Weighted Anderson clusters for a spin-(½, ½, 1, ½) Heisenberg strip with four sites, two pentagons and two hexagons per cell

Each cell n ∈ ℤ has spins aₙ, bₙ, cₙ and dₙ of lengths ½, ½, 1 and ½ (ħ = 1), and

H = Σₙ [aₙ·bₙ + aₙ·cₙ + bₙ·aₙ₊₁ + cₙ·dₙ + cₙ·cₙ₊₁ + dₙ·bₙ₊₁].

Bound the ground-state energy per cell, e, by sharing each coupling among its copies in a finite cluster, equally and then optimally.

Gaps come from the printed, rounded bounds.

If the translates of K add up to H, then e is at least K's lowest level. All bounds are verified and rounded outwards. On the consecutive sites b₁, c₁, d₁, a₂, b₂, c₂ (written b₁…c₂), equal shares give

K = a₂·b₂ + a₂·c₂ + b₁·a₂ + c₁·d₁ + c₁·c₂ + d₁·b₂.

The sectors of K begin at −3.986 for total spin 0 (6 multiplets), −3.803 for 1 (13), −2.441 for 2 (11), −0.226 for 3 (5) and 2.75 for 4 (1). So e ≥ −3.986.

On a₁…c₂, equal shares give

K = (1/2) (a₁·b₁ + a₂·b₂ + a₁·c₁ + a₂·c₂) + b₁·a₂ + c₁·d₁ + c₁·c₂ + d₁·b₂.

The sectors of K begin at −3.9911 for total spin ½ (19 multiplets), −3.445 for 3/2 (24), −1.996 for 5/2 (16), −0.108 for 7/2 (6) and 2.75 for 9/2 (1). So e ≥ −3.992.

The lowest multiplet has ⟨a₁·b₁⟩ = −0.124 and ⟨a₂·b₂⟩ = −0.108; ⟨a₁·c₁⟩ = −0.51 and ⟨a₂·c₂⟩ = −0.07. To first order, moving part of a positive coupling to a copy with a higher mean raises the level. Optimizing and rounding gives

K = 0.25 a₁·b₁ + 0.75 a₂·b₂ + 0.25 a₁·c₁ + 0.75 a₂·c₂ + b₁·a₂ + c₁·d₁ + c₁·c₂ + d₁·b₂.

The sectors of K begin at −3.9312 for total spin ½, −3.564 for 3/2, −2.122 for 5/2, −0.092 for 7/2 and 2.75 for 9/2. So e ≥ −3.932. This cluster's −3.931 in the table below uses the shares before rounding.

Matrix-product states of bond dimension χ give e ≤ −2.826 (χ = 2), −3.064 (χ = 4), −3.205 (χ = 8), −3.240 (χ = 16), −3.251 (χ = 32) and −3.253 (χ = 48). For 11 of the 20 clusters tried, picked by their results, the table has the lower bound with equal shares, that level's total spin, and the bound with optimized shares. A gap is the distance to −3.253 as a fraction of |e| ≈ 3.253.

cluster | spins | states | equal shares | total spin | gap | optimized | gap | time
b₁…c₂ | 6 | 144 | −3.986 | 0 | 23% | −3.986 | 23% | 0.01 s
a₁…c₂ | 7 | 288 | −3.992 | ½ | 23% | −3.931 | 21% | 0.02 s
d₁…c₃ | 8 | 576 | −3.834 | 0 | 18% | −3.828 | 18% | 0.04 s
a₁…a₃ | 9 | 1152 | −3.882 | ½ | 19% | −3.759 | 16% | 0.07 s
b₁…b₃ | 9 | 1152 | −3.973 | ½ | 22% | −3.823 | 18% | 0.04 s
d₁…d₃ | 9 | 1152 | −3.902 | ½ | 20% | −3.781 | 16% | 0.06 s
c₁…c₃ | 9 | 1728 | −3.586 | 1 | 10% | −3.489 | 7.3% | 0.1 s
b₁…c₃ | 10 | 3456 | −3.596 | ½ | 11% | −3.470 | 6.7% | 0.1 s
a₁…c₃ | 11 | 6912 | −3.681 | 0 | 13% | −3.457 | 6.3% | 0.3 s
c₁…a₄ | 11 | 6912 | −3.565 | 1 | 9.6% | −3.462 | 6.4% | 0.5 s
d₁…c₄ | 12 | 13824 | −3.584 | ½ | 10% | −3.437 | 5.7% | 1 s

So −3.437 ≤ e ≤ −3.253. The lower bound comes from the row d₁…c₄, whose shares are listed below. Optimized, c₁…c₃ already beats the −3.565 of eleven spins with equal shares. The cluster b₁…b₃, which cuts a₁·b₁, a₁·c₁, c₀·c₁, d₀·b₁ on the left and a₃·c₃, b₃·a₄, c₂·c₃ on the right, leaves an optimized gap of 0.570, which is 2.4 times the 0.236 of c₁…c₃, which cuts a₁·c₁, b₁·a₂, c₀·c₁ on the left and b₃·a₄, c₃·d₃, c₃·c₄ on the right.

On d₁…c₄, the rounded shares below, listed from left to right, prove e ≥ −3.437. At the optimum, some state of the lowest level gives all copies of a term one mean. The means are uncertified.

term | copies' means at equal shares | new shares | common mean at the optimum | trial state
aₙ·bₙ | −0.13, −0.16, −0.02 | 0.22, 0.44, 0.34 | −0.110 | −0.041
aₙ·cₙ | −0.78, −0.20, −0.49 | 0.08, 0.66, 0.26 | −0.508 | −0.521
bₙ·aₙ₊₁ | −0.51, −0.56 | 0.55, 0.45 | −0.483 | −0.506
cₙ·dₙ | −0.82, −0.52 | 0.33, 0.67 | −0.691 | −0.660
cₙ·cₙ₊₁ | −1.21, −1.52 | 0.52, 0.48 | −1.270 | −1.148
dₙ·bₙ₊₁ | −0.42, −0.27, −0.58 | 0.2, 0.51, 0.29 | −0.375 | −0.377

With coupling J on dₙ·bₙ₊₁, the cluster a₁…c₂ has these rounded best shares. The upper bounds use χ ≤ 16.

J | equal-share bound | shares of aₙ·bₙ | aₙ·cₙ | e ≥ | e ≤
0.25 | −3.652 | 0.2, 0.8 | 0.35, 0.65 | −3.641 | −3.066
0.5 | −3.733 | 0.5, 0.5 | 0.3, 0.7 | −3.690 | −3.102
1.5 | −4.303 | 0.25, 0.75 | 0.25, 0.75 | −4.255 | −3.477
2 | −4.637 | 0.25, 0.75 | 0.25, 0.75 | −4.596 | −3.776